Ground-state bootstrap of a loop of four Josephson junctions

Superconducting islands 1, 2 and 3 and the ground, 0, are joined by the junctions 1–0, 1–3, 2–0 and 2–3 (area 2, flux phase π). A junction of the default area, 1, has capacitance C and Josephson energy 4, in units of e²/2C. H = 4nᵀc⁻¹n + V, where c is the capacitance matrix in units of C, nⱼ = −i ∂/∂φⱼ counts Cooper pairs, with no cut-off, and
  V = −4 cos φ₁ − 4 cos φ₂ − 4 cos(φ₁ − φ₃) + 8 cos(φ₂ − φ₃).
Bound the ground energy E₀ on both sides.

Bounds, including derived ones, are rounded outwards (lower ones down, upper ones up). Gaps and growth factors come from the printed numbers.

Here c = [2, 0, −1; 0, 3, −2; −1, −2, 3], so the charging energy is (20n₁² + 16n₁n₂ + 24n₁n₃ + 20n₂² + 32n₂n₃ + 24n₃²)/7. The ground state is invariant under (φ₁, φ₂, φ₃) → (−φ₁, −φ₂, −φ₃). For an angle θ, write i[H, θ] = 2κm with [θ, m] = i, and V′ = i[m, V]. The stationarity of m sin tθ is the recursion 2κt⟨m cos tθ m⟩ = ⟨V′ sin tθ⟩ − ½κt³⟨cos tθ⟩. For instance, at t = 1:
  θ = φ₁: κ = 20/7, m = n₁ + 0.4n₂ + 0.6n₃, V′ = 4 sin φ₁ + 1.6 sin φ₂ + 1.6 sin(φ₁ − φ₃) + 1.6 sin(φ₂ − φ₃)
    ⟨m cos θ m⟩ = 0.35 − 0.25⟨cos φ₁⟩ + 0.14⟨cos φ₃⟩ − 0.35⟨cos 2φ₁⟩ − 0.14⟨cos(φ₁ + φ₂)⟩ + 0.14⟨cos(φ₁ − φ₂)⟩ − 0.14⟨cos(2φ₁ − φ₃)⟩ − 0.14⟨cos(φ₁ + φ₂ − φ₃)⟩ + 0.14⟨cos(φ₁ − φ₂ + φ₃)⟩
  θ = φ₁ − φ₃: κ = 20/7, m = 0.4n₁ − 0.4n₂ − 0.6n₃, V′ = 1.6 sin φ₁ − 1.6 sin φ₂ + 4 sin(φ₁ − φ₃) − 1.6 sin(φ₂ − φ₃)
    ⟨m cos θ m⟩ = 0.35 + 0.14⟨cos φ₃⟩ − 0.25⟨cos(φ₁ − φ₃)⟩ − 0.14⟨cos(φ₁ − φ₂)⟩ − 0.14⟨cos(2φ₁ − φ₃)⟩ + 0.14⟨cos(φ₁ + φ₂ − φ₃)⟩ − 0.14⟨cos(φ₁ − φ₂ − φ₃)⟩ − 0.35⟨cos(2φ₁ − 2φ₃)⟩ + 0.14⟨cos(φ₁ + φ₂ − 2φ₃)⟩

For a real periodic F, H is the local energy ε = (H exp F)/exp F plus a positive form in the operators ∂ⱼ − ∂ⱼF. Take
  F = 0.54 cos φ₁ + 0.54 cos φ₂ + 0.54 cos(φ₁ − φ₃) − 1.34 cos(φ₂ − φ₃)
  ∂₁F = −0.54 sin φ₁ − 0.54 sin(φ₁ − φ₃)
  ∂₂F = −0.54 sin φ₂ + 1.34 sin(φ₂ − φ₃)
  ∂₃F = 0.54 sin(φ₁ − φ₃) − 1.34 sin(φ₂ − φ₃)
  ε = (−24402 − 21500 cos φ₁ − 21500 cos φ₂ + 702 cos φ₃ + 3645 cos 2φ₁ + 2916 cos(φ₁ + φ₂) − 21500 cos(φ₁ − φ₃) + 702 cos(φ₁ − φ₂) + 3645 cos 2φ₂ + 49900 cos(φ₂ − φ₃) + 2916 cos(2φ₁ − φ₃) + 702 cos(φ₁ + φ₂ − φ₃) − 3618 cos(φ₁ − φ₂ + φ₃) + 2916 cos(φ₁ − φ₂ − φ₃) − 3618 cos(2φ₂ − φ₃) + 3645 cos(2φ₁ − 2φ₃) − 3618 cos(φ₁ + φ₂ − 2φ₃) + 13467 cos(2φ₂ − 2φ₃))/8750
A sum of squares proves ε ≥ −9.9, so E₀ ≥ −9.9. With more harmonics,
  F = 0.7 cos φ₁ + 0.58 cos φ₂ − 0.03 cos 2φ₁ + 0.58 cos(φ₁ − φ₃) − 1.75 cos(φ₂ − φ₃) − 0.11 cos(2φ₂ − 2φ₃)
  ε = (−151647 − 65800 cos φ₁ − 82000 cos φ₂ + 4060 cos φ₃ + 12500 cos 2φ₁ + 16240 cos(φ₁ + φ₂) + 1392 cos(φ₁ + φ₃) − 82000 cos(φ₁ − φ₃) + 4060 cos(φ₁ − φ₂) + 16820 cos 2φ₂ + 151900 cos(φ₂ − φ₃) − 4200 cos 3φ₁ − 1392 cos(2φ₁ + φ₂) + 16240 cos(2φ₁ − φ₃) + 1392 cos(2φ₁ − φ₂) + 11044 cos(φ₁ + φ₂ − φ₃) − 24500 cos(φ₁ − φ₂ + φ₃) + 13456 cos(φ₁ − φ₂ − φ₃) − 20300 cos(2φ₂ − φ₃) + 2552 cos(φ₂ − 2φ₃) + 180 cos 4φ₁ − 1392 cos(3φ₁ − φ₃) − 2100 cos(2φ₁ + φ₂ − φ₃) + 16820 cos(2φ₁ − 2φ₃) + 2100 cos(2φ₁ − φ₂ + φ₃) − 20300 cos(φ₁ + φ₂ − 2φ₃) + 2552 cos(φ₁ − 2φ₂ + φ₃) + 65475 cos(2φ₂ − 2φ₃) + 3080 cos(φ₁ + 2φ₂ − 2φ₃) − 3080 cos(φ₁ − 2φ₂ + 2φ₃) − 2552 cos(3φ₂ − 2φ₃) − 264 cos(2φ₁ + 2φ₂ − 2φ₃) + 264 cos(2φ₁ − 2φ₂ + 2φ₃) − 2552 cos(φ₁ + 2φ₂ − 3φ₃) + 23100 cos(3φ₂ − 3φ₃) + 1452 cos(4φ₂ − 4φ₃))/35000
Now ε ≥ −9.51, so E₀ ≥ −9.51.

At level L, an operator O combines products of up to L of V's exponentials, and of up to L − 1 with one nⱼ. Every state has ⟨O†O⟩ ≥ 0, and the ground state is stationary and has ⟨O†[H, O]⟩ ≥ 0 too. The least and greatest ⟨H⟩ that they allow bound E₀, by exactly checked semidefinite duals. The gap is from the lower bound to the best trial energy, relative to the zero-point energy, E₀ − min V ≈ 6.01.

L | operators | lower, from ⟨O†O⟩ alone | lower | upper | gap | seconds
1 | 12 | −9.78 | −9.38 | none | 0.11 | 0.06
2 | 62 | −8.759 | −8.705 | −6.97 | 0.0027 | 5

Trial states give E₀ ≤ −5.46 (a product state) and E₀ ≤ −8.689 (all |nⱼ| ≤ 9). The bootstrap's upper bound can't pass about −8.28, the ground energy with n shifted by (1/3, −1/3, −1/3), whose commutators are the same. With constraints left out at level 2:

restriction | lower | distance from the best trial energy grows by
no exponential multiplies an nⱼ | −8.81 | ×7.6
only multiples of one term's angle | −8.732 | ×2.7
no new operator uses φ₁ | −8.776 | ×5.4
no new operator uses φ₁ − φ₃ | −8.776 | ×5.4
no new operator uses φ₂ | −8.776 | ×5.4

The constraints bound other means too. The last two columns are uncertified.

mean of | certified at level 2, with ⟨H⟩ ≤ the trial energy | an optimum of ⟨O†O⟩ ≥ 0 at level 1 | product state
cos φ₁ | [0.32, 0.44] | 0.46 | 0.47
cos(φ₁ − φ₃) | [0.32, 0.44] | 0.46 | 0.13
cos φ₂ | [0.32, 0.44] | 0.46 | 0.64
cos(φ₂ − φ₃) | [−0.808, −0.796] | −0.79 | −0.54
n₁² | [0.256, 0.335] | 0.27 | 0.29
n₁n₂ | [−0.008, 0.008] | 0 within 10⁻⁴ | 0 within 10⁻⁴
n₃² | [0.757, 0.821] | 0.65 | 0.40

O = sin φ₁ − sin φ₂ − sin(φ₁ − φ₃) − 0.9 sin(φ₂ − φ₃) has zero mean, ⟨O[H, O]⟩ ≤ 4.468 and ⟨O²⟩ ≥ 3.43, so E₁ − E₀ ≤ 1.303 (diagonalization gives 1.059). With a flux phase of 0 on junction 2–3 instead, level 2 and a trial state put E₀ in [−12.036, −12.021], lower by at least 3.31. The harmonic approximation min V + ½Σω, with min V ≈ −14.697 and ω ≈ 4.43, 4.43, 5.29, gives −7.622, which is provably too high.